Casimir bounds for a Heisenberg magnet on an infinite decorated chain of five sites per cell

Site i has spin sᵢ and spin vector Sᵢ (ħ = 1). H is the sum of h over all shifts of the site numbers by multiples of 5. Enclose the ground-state energy per cell, e₀, for
  (a) h = S₁·S₂ + 2S₁·S₄ + 2S₂·S₅ + S₂·S₈ + 2S₃·S₄ + S₃·S₅ + S₄·S₅, with all spins 1/2
  (b) h = S₁·S₂ + 4S₁·S₄ + 4S₂·S₅ + S₂·S₈ + S₃·S₄ + S₃·S₅ + S₄·S₅, with all spins 1/2
  (c) h = S₁·S₂ + S₁·S₄ + S₂·S₅ + S₂·S₈ + S₃·S₄ + S₃·S₅ + S₄·S₅, with spin 1 on site 1; 2 on sites 2 and 5; 3/2 on sites 3 and 4

Bounds are rounded outwards (lower ones down, upper ones up). Percentages come from the rounded numbers as printed.

(a) Giving each term its own lowest eigenvalue, e₀ ≥ −15/2. Larger blocks can do better, and the addition of angular momenta solves some of them. Translates of a term count as the same term.

If the spins of two groups of sites add up to p ≥ q, the scalar product of their spin vectors is at least −q(p + 1). Allowing stars (a site with some of its neighbours), write h as the sum of the left sides in
  S₂·(S₁ + S₅ + S₈) ≥ −(1/2)·(5/2) = −5/4
  S₄·(S₁ + S₃) ≥ −(1/2)·2 = −1
  S₄·(S₁ + S₃ + S₅) ≥ −5/4
  S₅·(S₂ + S₃) ≥ −1
The shared terms add up: 1 + 1 = 2 for S₂·S₅, S₁·S₄, S₃·S₄. So e₀ ≥ −9/2 = −4.5. Allowing fully connected groups gains nothing. Allowing bipartite blocks (two groups with every bond between them) gains nothing.

For an upper bound, take the state, repeated every five sites, with
  S₁ + S₃ (spin 1) and S₄ coupled to spin 1/2 up, with scalar product −1 and ⟨S₁ᶻ⟩ = ⟨S₃ᶻ⟩ = 1/3, ⟨S₄ᶻ⟩ = −1/6
  the singlet S₂·S₅ = −3/4
In a group of sites at its largest spin p, Sᵢ acts as sᵢ/p times the group's spin, and an inner bond gives sᵢsⱼ. The moments follow from a rule: if spins p and q are coupled to total spin S with Sᶻ = S, the first has the mean z component [S(S+1) + p(p+1) − q(q+1)]/(2S + 2). A bond between separate factors of the state gives ⟨Sᵢᶻ⟩⟨Sⱼᶻ⟩. This gives ⟨h⟩ = 2·(−1/2) + 2·(−3/4) + 2·(−1/2) = −7/2 = −3.5.

Hence −4.5 ≤ e₀ ≤ −3.5, a gap of 29% of the trial energy's depth below the spectrum's mean (at 0).

(b) Term by term, e₀ ≥ −39/4.

Allowing stars, write h as the sum of the left sides in
  3S₁·S₄ ≥ −3·(1/2)·(3/2) = −9/4
  2S₂·S₅ ≥ −2·(1/2)·(3/2) = −3/2
  S₂·(S₁ + S₅ + S₈) ≥ −5/4
  S₄·(S₁ + S₃ + S₅) ≥ −5/4
  S₅·(S₂ + S₃) ≥ −1
Here 3 + 1 = 4 for S₁·S₄; 2 + 1 + 1 = 4 for S₂·S₅. So e₀ ≥ −29/4 = −7.25. Allowing fully connected groups gains nothing. Allowing bipartite blocks gains nothing.

For an upper bound, take the state, repeated every five sites, with
  the singlets S₁·S₄ = S₂·S₅ = −3/4
  S₃ᶻ = 1/2
This gives ⟨h⟩ = 4·(−3/4) + 4·(−3/4) = −6.

Hence −7.25 ≤ e₀ ≤ −6, a gap of 21% of the trial energy's depth below the spectrum's mean (at 0).

(c) Term by term, e₀ ≥ −115/4.

Allowing stars, write h as the sum of the left sides in
  (1/2)S₁·(S₂ + S₄) ≥ −(1/2)·1·(9/2) = −9/4
  (1/2)S₂·(S₁ + S₅ + S₈) ≥ −(1/2)·2·(11/2) = −11/2
  (1/2)S₈·(S₂ + S₉ + S₁₀) ≥ −(1/2)·(3/2)·(13/2) = −39/8
  (1/2)S₄·(S₁ + S₃ + S₅) ≥ −(1/2)·(3/2)·(11/2) = −33/8
  (1/2)S₅·(S₂ + S₃ + S₄) ≥ −(1/2)·2·6 = −6
Here 1/2 + 1/2 = 1 for S₁·S₂, S₁·S₄, S₂·S₅, S₂·S₈, S₃·S₄, S₃·S₅, S₄·S₅. So e₀ ≥ −91/4 = −22.75.

Over all pairs of a group with total spin S, Σ Sᵢ·Sⱼ = [S(S+1) − Σ sᵢ(sᵢ+1)]/2. Allowing fully connected groups, write h as the sum of the left sides in
  S₁·S₄ ≥ −1·(5/2) = −5/2
  S₂·(S₁ + S₅ + S₈) ≥ −2·(11/2) = −11
  S₃·S₄ + S₃·S₅ + S₄·S₅ ≥ (0 − 2·(15/4) − 6)/2 = −27/4
So e₀ ≥ −81/4 = −20.25. Allowing bipartite blocks gains nothing.

For an upper bound, take the state, repeated every ten sites, with
  S₂ + S₄ (spin 7/2) and S₁ + S₅ + S₈ (spin 9/2) coupled to spin 1 down, with scalar product −77/4 and ⟨S₁ᶻ⟩ = −11/18, ⟨S₂ᶻ⟩ = 1, ⟨S₄ᶻ⟩ = 3/4, ⟨S₅ᶻ⟩ = −11/9, ⟨S₈ᶻ⟩ = −11/12
  S₇ + S₉ (spin 7/2) and S₆ + S₁₀ + S₁₃ (spin 9/2) coupled to spin 1 up, with scalar product −77/4 and ⟨S₆ᶻ⟩ = 11/18, ⟨S₇ᶻ⟩ = −1, ⟨S₉ᶻ⟩ = −3/4, ⟨S₁₀ᶻ⟩ = 11/9, ⟨S₁₃ᶻ⟩ = 11/12
Two cells give e₀ ≤ [−22/9 − 11/6 − 44/9 − 11/3 + (11/12)·(3/4) + (11/12)·(−11/9) − 11/3 − 22/9 − 11/6 − 44/9 − 11/3 + (−11/12)·(−3/4) + (−11/12)·(11/9) − 11/3]/2 = −7315/432 ≤ −16.9328.

Hence −20.25 ≤ e₀ ≤ −16.9328, a gap of 20% of the trial energy's depth below the spectrum's mean (at 0).